Completing the square for a linear-plus-quartic potential in four dimensions

(a) A particle in four dimensions has H = −∇² + V with V = r⁴/2 − r/4 (ħ²/2m = 1). E₀ is its lowest energy with angular momentum ℓ = 3. Bound E₀ from below by factorizing H, and from above by a trial state.
(b) As in (a), with V = r⁴/2 − 2r.
(c) As in (a), with V = r⁴/2 − 9r.

Bounds are rounded outwards (lower ones down, upper ones up). Gaps, and the percentages by which bounds miss, come from the rounded numbers as printed.

(a) Writing ψ = r³Yf(r), with Y a spherical harmonic, makes f a radial function in 10 dimensions, with ∇²f = f″ + 9f′/r and weight r⁹.

For real W(r), integrating ‖f′ + Wf‖² by parts gives H = A†A + U, with A = d/dr + W and U = V + div W − W², where div W = W′ + 9W/r (it is enough to treat f that vanish near r = 0). As A†A ≥ 0, E₀ ≥ inf U, and a number lies under U if the difference can be written with no negative term.

With W = ar, U = r⁴/2 − a²r² − r/4 + 10a, and inf U is largest near a = 1.70. For W = 5r/3,
  div W = 50/3 and W² = 25r²/9
  U = r⁴/2 − 25r²/9 − r/4 + 50/3
  U − 99/8 = r⁴/2 − 25r²/9 − r/4 + 103/24 = (r − 5/3)²(r²/2 + 5r/3 + 7/18) + (r − 43/24)² + 7/5184 ≥ 0
so E₀ ≥ 99/8 > 12.37.

Upper bound. The mean energy of any trial state is at least E₀. The state f = e^(−a²r²/2) has ⟨rⁿ⁺²⟩/⟨rⁿ⟩ = (n + 10)/(2a²) and ⟨r⟩ = 315√π/(256a), and kinetic energy 5a². So ⟨H⟩ = 5a² + 15/a⁴ − 315√π/(1024a), which has a minimum near a = 1.34, and a = 4/3 gives E₀ ≤ 80/9 + 1215/256 − 945√π/4096 < 13.23.

So 12.37 ≤ E₀ ≤ 13.23, a gap of 6.5% of the height above the bottom of the well (13.2). Numerically (uncertified) E₀ ≈ 13.145. On the same scale the lower bound misses it by 5.9%, and the upper by 0.64%. In the numerical state, ⟨A†A⟩ makes up 13% of E₀ − 99/8 and ⟨U − 99/8⟩ the other 87%.

(b) With W = ar, U = r⁴/2 − a²r² − 2r + 10a, and inf U is largest near a = 1.60. For W = 3r/2,
  div W = 15 and W² = 9r²/4
  U = r⁴/2 − 9r²/4 − 2r + 15
  U − 37/4 = r⁴/2 − 9r²/4 − 2r + 23/4 = (r − 5/3)²(r²/2 + 5r/3 + 383/288) + (169/288)(r − 73/39)² ≥ 0
so E₀ ≥ 37/4 = 9.25.

Upper bound. The state f = e^(−a²r²/2) has ⟨rⁿ⁺²⟩/⟨rⁿ⟩ = (n + 10)/(2a²) and ⟨r⟩ = 315√π/(256a), and kinetic energy 5a². So ⟨H⟩ = 5a² + 15/a⁴ − 315√π/(128a), which has a minimum near a = 1.31, and a = 4/3 gives E₀ ≤ 80/9 + 1215/256 − 945√π/512 < 10.37.

So 9.25 ≤ E₀ ≤ 10.37, a gap of 9.6% of the height above the bottom of the well (11.7). Numerically (uncertified) E₀ ≈ 10.233. On the same scale the lower bound misses it by 8.4%, and the upper by 1.2%. In the numerical state, ⟨A†A⟩ makes up 19% of E₀ − 37/4 and ⟨U − 37/4⟩ the other 81%.

(c) With W = ar², U = (1/2 − a²)r⁴ + (11a − 9)r, and inf U is largest near a = 0.671. For W = 2r²/3,
  div W = 22r/3 and W² = 4r⁴/9
  U = r⁴/18 − 5r/3
  U + 49/20 = r⁴/18 − 5r/3 + 49/20 = (r − 2)²(r²/18 + 2r/9 + 1/9) + (5/9)(r − 19/10)² ≥ 0
so E₀ ≥ −49/20 = −2.45.

Upper bound. The state f = e^(−a²r²/2) has ⟨rⁿ⁺²⟩/⟨rⁿ⟩ = (n + 10)/(2a²) and ⟨r⟩ = 315√π/(256a), and kinetic energy 5a². So ⟨H⟩ = 5a² + 15/a⁴ − 2835√π/(256a), which has a minimum near a = 1.18, and a = 6/5 gives E₀ ≤ 36/5 + 3125/432 − 4725√π/512 < −1.92.

So −2.45 ≤ E₀ ≤ −1.92, a gap of 6.0% of the height above the bottom of the well (8.85). Numerically (uncertified) E₀ ≈ −2.290. On the same scale the lower bound misses it by 1.8%, and the upper by 4.2%. In the numerical state, ⟨A†A⟩ makes up 2% of E₀ + 49/20 and ⟨U + 49/20⟩ the other 98%.